A three-state model of the dipole moment μ_y of triplet CH₂CHCHC(CH₂)CH₂, bounded by hand

C₆H₈ is the planar all-trans zigzag CH₂–CH–CH–C(CH₂)–CH₂, numbered 1 to 5 in that order, with C6 on C4. Its chain bonds lie in the yz plane at ±30° to +y, with the even atoms towards +z, and all its angles are 120°. It has C1–C2 = 1.37, C2–C3 = 1.42, C3–C4 = 1.46, C4–C5 = 1.41, C4–C6 = 1.42 and C–H = 1.09 Å. Take the Coulomb Hamiltonian Ĥ of 6 π electrons (38 more are frozen) in 6 orbitals: π₁² π₂² π₃¹ π₄¹ of Hartree–Fock (ROHF) in cc-pVDZ, and the 2 virtual π combinations closest to the STO-3G space. A is the dipole moment μ_y, Σqy over all charges q, about the centre of nuclear charge (in D).

Keep only the ROHF determinant Φ and the normalized parts π₁ → π₆ of ĤΦ and π₂ → π₄ of AΦ. In that order, rounding defines a finite model. With rows separated by semicolons, the energy above Φ's, in 0.01 Eh, is
H = [0, 9, 0; 9, 65, 1; 0, 1, 21],
and A = 0.058 + 0.1B, with
B = [0, 0, 50; 0, 0, 0; 50, 0, −45].
Enclose ⟨B⟩ in the lowest eigenvector ψ of H, whose eigenvalue is E₀. Bounds are rounded outwards.

The bounds on s² and 2sΔ, and the second proof's energy U, are rounded up before they are used. Widths and the percentage come from the printed numbers.

Without its first row and column, H has Gershgorin discs that start at 65 − 1 = 64 and 21 − 1 = 20. By interlacing, its second eigenvalue is at least β = 20. The discs of B give −95 ≤ B ≤ 50. A trial vector with mean energy U and variance σ² is within an angle of ψ whose sine s obeys s² ≤ σ²/(σ² + (β − U)²). If B has mean b and variance Δ² in it, splitting ψ along and across it gives b − 2sΔ − s²(b + 95) ≤ ⟨B⟩ ≤ b + 2sΔ + s²(50 − b).

Φ itself has U = b = 0, σ² = 9² = 81 and Δ² = 50² = 2500. So s² ≤ 81/(81 + 20²) ≈ 0.169, 2sΔ ≤ 41.2, and ⟨B⟩ lies in [−58, 50].

First-order perturbation theory gives (1, −9/65, 0/21), and 20 times that rounds to v = (20, −3, 0). Then v·v = 409, Hv = (−27, −15, −3) and Bv = (0, 0, 1000), so U = −495/409 ≈ −1.210269, σ² = 963/409 − U² ≈ 0.88977, b = 0/409 ≈ 0.000 and Δ² = 1000000/409 − b² ≈ 2445. So s² ≤ 0.88977/(0.88977 + 21.21²) ≈ 0.00198, 2sΔ ≤ 4.41, and ⟨B⟩ lies in [−4.6, 4.6].

Correcting each entry but the first by its residual over H_ii − U gives (20, −3 + 18.6/66.2, 3/22.2), and 5 times that rounds to v = (100, −14, 1). Then v·v = 10197, Hv = (−126, −9, 7) and Bv = (50, 0, 4955), so U = −12467/10197 ≈ −1.2226145, σ² = 16006/10197 − U² ≈ 0.074891, b = 9955/10197 ≈ 0.976 and Δ² = 24554525/10197 − b² ≈ 2407. So s² ≤ 0.074891/(0.074891 + 21.223²) ≈ 0.000167, 2sΔ ≤ 1.27, and ⟨B⟩ lies in [−0.4, 2.3].

Correcting each entry but the first by its residual over H_ii − U gives (100, −14 + 26.1/66.2, 1 − 8.2/22.2), and 5 times that rounds to v = (500, −68, 3). Then v·v = 254633, Hv = (−612, 83, −5) and Bv = (150, 0, 24865), so U = −311659/254633 ≈ −1.22395369021, σ² = 381458/254633 − U² ≈ 7.1352×10⁻⁶, b = 149595/254633 ≈ 0.587 and Δ² = 618290725/254633 − b² ≈ 2428. So s² ≤ 7.1352×10⁻⁶/(7.1352×10⁻⁶ + 21.224²) ≈ 1.59×10⁻⁸, 2sΔ ≤ 0.0125, and ⟨B⟩ lies in [0.574, 0.600].

A second proof needs no gap. If H + λB − L is positive, its mean in ψ gives λ⟨B⟩ ≥ L − E₀ ≥ L − U, with U = −1.22395 from the last v. Each L is just under the lowest eigenvalue of H + λB, found numerically, at the best of 12 round λ of each sign. For λ = 0.001 and L = −1.22347 that matrix is [1.22347, 9, 0.05; 9, 66.22347, 1; 0.05, 1, 22.17847]. Eliminating from the last row up, exactly but shown rounded, leaves [1.223357, 8.997746; 8.997746, 66.178381], and finally 1.223357 − 8.997746²/66.178381 ≈ 6×10⁻⁶. All pivots are positive, so ⟨B⟩ ≥ (−1.22347 + 1.22395)/0.001 = 0.48.

For λ = −0.001 and L = −1.22467 that matrix is [1.22467, 9, −0.05; 9, 66.22467, 1; −0.05, 1, 22.26967]. Eliminating from the last row up, exactly but shown rounded, leaves [1.224558, 9.002245; 9.002245, 66.179766], and finally 1.224558 − 9.002245²/66.179766 ≈ 8×10⁻⁶. All pivots are positive, so ⟨B⟩ ≤ (−1.22467 + 1.22395)/(−0.001) = 0.72.

The first proof's best interval is 9.2 times narrower than the second's. Together they put ⟨B⟩ in [0.574, 0.6], and this model's ⟨A⟩ in [0.1154, 0.118] D. Diagonalization (uncertified) gives E₀ = −1.22395, a second eigenvalue of 21.0 against β = 20, and ⟨B⟩ = 0.599, of whose size the width is 4.3%. With all ³A′ states of these orbitals, ⟨A⟩ would be −0.09; the bounds cover neither the truncation nor the rounding.